Cutting planes from counting electrons and coupling spins: 6 electrons in 6 orbitals of the cation C=C([CH2+])Cl

The cation C₃H₄Cl⁺ (SMILES C=C([CH2+])Cl, with its heavy atoms numbered from the left). It lies in the yz plane. Bond lengths in Å: C1–C2, C2–C3 1.39; C2–Cl 1.72. We keep 6 electrons in 6 delocalized RHF/cc-pVDZ orbitals, named by their main parts, and freeze the other 32. Filled in the mean field: 1 = σ(C2–Cl), 2 = πx(C1–C2–C3), 3 = py(Cl). Empty: 4 = πx*(C1–C2) + πx*(C2–C3), 5 = πx*(C1–C2) − πx*(C2–C3), 6 = σ*(C2–Cl).

H = Σ h_pq E_pq + ½ Σ (pq|rs)(E_pq E_rs − δ_qr E_ps), where E_pq = a_p†a_q + b_p†b_q, and a and b annihilate up and down electrons. Our bounds are for this finite model, defined by these rounded integrals, with h_pq = h_qp, (pq|rs) = (qp|rs) = (rs|pq) and all others zero. All energies are in millihartree.
h11 = −3236, h22 = −2264, h33 = −2499, h44 = −1718, h55 = −1890, h66 = −2347, h16 = −45, h25 = 340
(11|11) = 660, (11|22) = 357, (11|33) = 437, (11|44) = 255, (11|55) = 370, (11|66) = 568, (22|22) = 420, (22|33) = 233, (22|44) = 358, (22|55) = 417, (22|66) = 360, (33|33) = 528, (33|44) = 191, (33|55) = 239, (33|66) = 413, (44|44) = 419, (44|55) = 377, (44|66) = 257, (55|55) = 439, (55|66) = 376, (66|66) = 547
(12|12) = 15, (13|13) = 29, (15|15) = 17, (16|16) = 138, (24|24) = 92, (25|25) = 96, (26|26) = 13, (35|35) = 1, (36|36) = 21, (45|45) = 116, (46|46) = 1, (56|56) = 20
(11|16) = 30, (11|25) = −106, (22|16) = 87, (22|25) = −62, (33|16) = −84, (33|25) = −41, (44|16) = 46, (44|25) = 42, (55|16) = 93, (55|25) = −56, (66|16) = 47, (66|25) = −108
(12|15) = −15, (12|26) = 12, (12|56) = −16, (13|24) = −9, (13|36) = −21, (13|45) = −7, (15|26) = −13, (15|56) = 17, (16|25) = −45, (24|45) = 99, (26|56) = −15

How far can a lower bound on the energy E of the lowest singlet be raised by linear inequalities that can be derived by hand, with no new matrix conditions? The variational 2-RDM (two-electron reduced density matrix) lower bound, or bootstrap, is a semidefinite program. Its unknowns are the one- and two-body moments (expectation values), and it minimizes ⟨H⟩ under conditions that the true state meets. The moments that it finds, the minimizer, need not be those of any state. They can be taken real, and averaged over spin rotations and the changes of orbitals' signs that leave H unchanged. We start with the sum rules ⟨N⟩ = 6, ⟨E_pq N⟩ = 6⟨E_pq⟩ and ⟨S²⟩ = 0, and with ⟨O†O⟩ ≥ 0 for every O that removes two electrons (the P condition), adds two (Q) or moves one (G). At each step we try several further conditions, and keep the cheapest that gains at least nine tenths as much as the best.

For orbital 1, say, n1 = E11, m1 = 2 − n1, S1 is its spin, and z1, s1 and d1 project on zero, single and double occupation. A configuration lists the number of electrons in each orbital. The upper bound comes from a trial state, here the lowest singlet eigenvector, at −10409.211. Its main configurations, with their weights rounded down, are 222000 95.6%, 202200 2.3%, 202020 0.72%, 022002 0.66%, 112011 0.27%, 212010 0.20%. Numbers are computed in floating point unless they are called proved. Proved bounds are rounded outwards. Unproved energies and gains can be off by 1 in their last digit, as we round them so that they add up. Working uses the printed numbers, an expectation value given without working uses the unrounded moments, and a 0 may be a small number rounded.

Step 1. P, Q and G give −10411.008, which leaves a gap of 1.797. We show a few of the moments, rounded, in units of 10⁻⁵. We mostly pick ones that differ a lot from the trial state's, or that a test below depends on.
moment | meaning | trial state | minimizer
d6 | σ*(C2–Cl) doubly occupied | 727 | 860
m3 | holes in py(Cl) | 62 | 453
z1 | σ(C2–Cl) empty | 700 | 814
m2n5 | holes in πx(C1–C2–C3) times electrons in orbital 5 | 3427 | 3986
m3n4 | holes in py(Cl) times electrons in orbital 4 | 5 | 861
S5·S6 | spin correlation of orbital 5 and σ*(C2–Cl) | −133 | −117
E52² | a pair from πx(C1–C2–C3) to orbital 5 | −16824 | −17770
Against the trial state, the minimizer changes the terms of H that move no electrons by +2.53. Among the others, it saves most on moving a pair from πx(C1–C2–C3) to orbital 5 (−0.91), then a pair from σ(C2–Cl) to σ*(C2–Cl) (−0.70), then two electrons from σ(C2–Cl) and πx(C1–C2–C3) to orbital 5 and σ*(C2–Cl) (−0.70).
With K = n4 + n5 + n6 electrons excited, ⟨K(K − 1)⟩/⟨K⟩ would be 1 for double excitations alone. It is 1.01 in the trial state and 1.30 in the minimizer, whose excitations come in larger bunches.

To find the numbered tests, we scan thousands of simple inequalities at the minimizer, and pick a few that it breaks, favouring short ones with a large estimated gain.

(1) The spin of σ*(C2–Cl) can't pair fully with σ(C2–Cl) and orbital 5 at once. They have spin j ≤ 1, and its product with a spin ½ is at least −(j + 1)/2. So S6·(S1 + S5) ≥ −s6.
⟨s6 + S1·S6 + S5·S6⟩ = 193 + (−139) + (−117) = −63, which is impossible. The trial state gives 7.1.

(2) The spin of orbital 5 can couple to σ(C2–Cl) only while that holds one electron, and S1·S5 is −¾ in a singlet and ¼ in a triplet. So S1·S5 ≤ ¼ s1.
⟨¼ s1 − S1·S5⟩ = ¼(181) − 121 ≈ −76, which is impossible. The trial state gives 7.1.

(3) X = n4 + n5 − m2, the electrons in orbitals 2, 4 and 5 less 2, takes integer values, so X² ≥ X.
⟨X⟩ = ⟨n4 + n5 − m2⟩ = 4956 + 2212 − 6819 = 349
⟨X²⟩ = ⟨m2 + n4 + n5 + 2 z2 + 2 d4 + 2 d5 − 2 m2n4 − 2 m2n5 + 2 n4n5⟩ = 6819 + 4956 + 2212 + 2(3180) + 2(2454) + 2(894) − 2(9850) − 2(3986) + 2(410) = 191
⟨½X(X − 1)⟩ = ½(191) − ½(349) = −79, which is impossible. The trial state gives 29.2. Mixing in 79/108.2 ≈ 73% of the trial state would repair it, so alone it can close at most that much of the gap.

A condition's cost is its number of Lagrange multipliers: one for an equation or inequality, and r(r + 1)/2 for each spin block with r rows, which makes 2034 for P, Q and G. Its gain is the rise in the bound when we add it and solve again.
condition | cost | gain
(1) alone | 1 | 0.057
(2) alone | 1 | 0.102
(3) alone | 1 | 0.099
(1), (2) and (3) | 3 | 0.212
(3) for every choice of orbitals | 20 | 0.099
(2) for every choice of orbitals | 30 | 0.184
(1) for every choice of orbitals | 60 | 0.122
We keep (1), (2) and (3), and the gap falls to 1.585.

Step 2.
moment | meaning | trial state | minimizer
d6 | σ*(C2–Cl) doubly occupied | 727 | 822
m2n5 | holes in πx(C1–C2–C3) times electrons in orbital 5 | 3427 | 3902
m3n4 | holes in py(Cl) times electrons in orbital 4 | 5 | 625
S4·S5 | spin correlation of orbital 4 and orbital 5 | 0 | 43
E52² | a pair from πx(C1–C2–C3) to orbital 5 | −16824 | −17587
⟨K(K − 1)⟩/⟨K⟩ is 1.26, against 1.01 in the trial state.

(4) An odd number of electrons in orbitals 4 and 5 leaves a net spin. With Y = 2 m2 − n4 − n5 − 1 and T = S4 − S5, Y + 2Tz is odd, so its square is at least 1, and averaging over rotations gives 3Y² + 4T² ≥ 3.
⟨Y²⟩ = ⟨1 + 3 n4 + 3 n5 + 8 z2 + 2 d4 + 2 d5 − 4 m2n4 − 4 m2n5 + 2 n4n5⟩ = 100000 + 3(4950) + 3(2149) + 8(3167) + 2(2451) + 2(888) − 4(9837) − 4(3902) + 2(406) = 99167
⟨T²⟩ = ⟨¾ s4 + ¾ s5 − 2 S4·S5⟩ = ¾(47) + ¾(374) − 2(43) ≈ 230
⟨3Y² + 4T² − 3⟩ = 3(99167) + 4(230) − 300000 = −1579, which is impossible. The trial state gives 381. So alone it can close at most 1579/1960 ≈ 81% of the gap.

(5) The spin of orbital 5 can couple to orbital 4 only while that holds one electron. So S4·S5 ≤ ¼ s4.
⟨¼ s4 − S4·S5⟩ = ¼(47) − 43 ≈ −31, which is impossible. The trial state gives 0.

(6) W = 3 S1·S6 − 5 S2·S6 vanishes unless σ*(C2–Cl) has an unpaired electron. If only orbital 1 has one too, W ≥ −9/4, and if only 2 has, W ≥ −5/4. If both have, W is −½ in the quartet and −3 or 4 in the doublets. So W ≥ −3 s6.
⟨3 s6 + 3 S1·S6 − 5 S2·S6⟩ = 3(230) + 3(−141) − 5(103) = −248, which is impossible. The trial state gives 78. So alone it can close at most 248/326 ≈ 76% of the gap.

condition | cost | gain
(4) alone | 1 | 0.066
(5) alone | 1 | 0.029
(6) alone | 1 | 0.028
(4), (5) and (6) | 3 | 0.145
(5) for every choice of orbitals | 30 | 0.051
(4) for every choice of orbitals | 60 | 0.066
(6) for every choice of orbitals | 120 | 0.086
We keep (4), (5) and (6), and the gap falls to 1.440.

Step 3.
moment | meaning | trial state | minimizer
m3 | holes in py(Cl) | 62 | 381
z1 | σ(C2–Cl) empty | 700 | 816
m2n5 | holes in πx(C1–C2–C3) times electrons in orbital 5 | 3427 | 3873
m3n4 | holes in py(Cl) times electrons in orbital 4 | 5 | 614
E52² | a pair from πx(C1–C2–C3) to orbital 5 | −16824 | −17672
⟨K(K − 1)⟩/⟨K⟩ is 1.26, against 1.01 in the trial state.

(7) W = 3 S1·S6 − 5 S1·S5 vanishes unless σ(C2–Cl) has an unpaired electron. If only orbital 6 has one too, W ≥ −9/4, and if only 5 has, W ≥ −5/4. If both have, W is −½ in the quartet and −3 or 4 in the doublets. So W ≥ −3 s1.
⟨3 s1 + 3 S1·S6 − 5 S1·S5⟩ = 3(185) + 3(−141) − 5(46) = −98, which is impossible. The trial state gives 78. So alone it can close at most 98/176 ≈ 56% of the gap.

(8) An odd number of electrons in orbitals 2, 4 and 5 leaves a net spin. With Y = m2 − n4 − n5 + 1 and T = S2 − S4 + S5, Y + 2Tz is odd, so 3Y² + 4T² ≥ 3.
⟨Y²⟩ = ⟨1 + 3 m2 − n4 − n5 + 2 z2 + 2 d4 + 2 d5 − 2 m2n4 − 2 m2n5 + 2 n4n5⟩ = 100000 + 3(6771) − 5007 − 2127 + 2(3168) + 2(2449) + 2(876) − 2(9766) − 2(3873) + 2(375) = 99637
⟨T²⟩ = ⟨¾ s2 + ¾ s4 + ¾ s5 − 2 S2·S4 + 2 S2·S5 − 2 S4·S5⟩ = ¾(435) + ¾(110) + ¾(374) − 2(−7) + 2(−276) − 2(27) ≈ 97
⟨3Y² + 4T² − 3⟩ = 3(99637) + 4(97) − 300000 = −701, which is impossible. The trial state gives 670. So alone it can close at most 701/1371 ≈ 51% of the gap.

condition | cost | gain
(7) alone | 1 | 0.027
(8) alone | 1 | 0.019
(8) for every choice of orbitals | 60 | 0.029
(7) for every choice of orbitals | 120 | 0.036
We keep (7) for every choice of orbitals, and the gap falls to 1.404.

In one more step we solve with 4 conditions, but the one that we would keep narrows the gap by under 1%. We stop without it.

Erdahl's T1 condition is ⟨O†O + OO†⟩ ≥ 0 for any sum O of products of three annihilators. The three-body terms cancel. T2 is like T1, but for products of a creator followed by two annihilators. T2′ extends T2 by letting each of its two squares add its own single annihilators, on any of the same orbitals, to O.
These three additions cost 126, and close 22% of the gap. Leaving out each addition in turn would lose 0.065, 0.095 and 0.036. For comparison, P, Q and G would leave 0.530 with all of T1 at a cost of 2695, or 0.029 with all of T2′ at a cost of 30201. On top of all of T2′, our inequalities would add next to nothing.

For the conditions that we kept, the Lagrange multipliers write H as a constant plus terms with nonnegative expectation values (a sum-of-squares certificate, too long to print). Rounding them and the trial state, checking in exact arithmetic and rounding the result outwards proves −10410.616 ≤ E ≤ −10409.211.
Evaluating the certificate in the trial state shows where the remaining gap is, rounded so as to add up: 0.320 in P, 0.285 in Q, 0.678 in G, 0.042 in (1), (2) and (3), 0.042 in (4), (5) and (6) and 0.037 in (7) for every choice of orbitals.